Quantum Max Cut on a sawtooth ring of 3 triangles, with weights

On 6 qubits, hᵢⱼ = (1 − SWAPᵢⱼ)/2 projects on a singlet. Bound the top eigenvalue λ of Σ w hᵢⱼ over the 9 edges:
w = 3 on 1–3, 1–5, 3–5
w = 1 on 1–2, 1–6, 2–3, 3–4, 4–5, 5–6

Bounds are rounded outwards (lower ones down, upper ones up). Percentages come from the printed bounds, and the share of λ that the matching achieves is rounded down.

Any state's score bounds λ from below. A maximum cut, {1,3,4,6} | {2,5}, misses 1–3, 1–6, 3–4, and scores 10/2 as a product state. Singlets on the matching 1–2, 3–5 leave 1/4 on the other edges, and score 4 + 11/4 = 6.75.

From above, a star of d edges has Σh ≤ (d+1)/2, so the positive parts of 2⟨h⟩ − 1 form a fractional matching. Its dual, yᵢ + yⱼ ≥ w with y = 3/2 on {1,3,5} (0 elsewhere), gives λ ≤ (15 + 4.5)/2 = 9.75.

Squares of Hermitian operators are nonnegative, and expand by h² = h and {hᵢⱼ, hᵢₖ} = (hᵢⱼ + hᵢₖ − hⱼₖ)/2. Images are under the 6 symmetries generated by (2 6)(3 5) and (1 3)(4 6).
  (3 − 2(h₁₂ + h₁₃ + h₂₃))² = 9 − 6(h₁₂ + h₁₃ + h₂₃), weight 1, 3 images
  (3 − 2(h₁₃ + h₁₅ + h₃₅))² = 9 − 6(h₁₃ + h₁₅ + h₃₅), weight 2
The weighted sum is ≥ 0, with constant 3×9 + 2×9 = 45. Each coefficient of −h should reach 6w:
  1–2, 1–6, 2–3, 3–4, 4–5, 5–6: 6
  1–3, 1–5, 3–5: 6 + 2×6 = 18
So λ ≤ 45/6 = 7.5.

An eigenstate of total spin 0 attains this, so λ = 7.5 exactly, and the stars are 30% off. At level k of a hierarchy, a semidefinite program finds the best sum of squares of degree-k polynomials in Paulis or swaps:
  Pauli level 1 (4 moments): λ ≤ 9.3751, 25% off
  swap level 1 (14 moments): λ ≤ 7.50001, <0.001% off

Total spin 3 scores 0. For each lower total spin S, the top eigenvalue, and its bound from swap level 1 with ⟨hS²⟩ = S(S+1)⟨h⟩ imposed:
  S = 2, irrep [5,1], dimension 6 − 1 = 5: x/2 ≈ 5.555, where x² − 13x + 21 = 0; bound 5.555
  S = 1, irrep [4,2], dimension 15 − 6 = 9: x/2 ≈ 7.172, where x³ − 30x² + 274x − 709 = 0; bound 7.226
  S = 0, irrep [3,3], dimension 20 − 15 = 5: 7.5; bound 7.501
Only S = 0 has a bound reaching λ.

By the printed squares alone, the matching achieves 6.75/7.5 ≥ 90.0% of λ.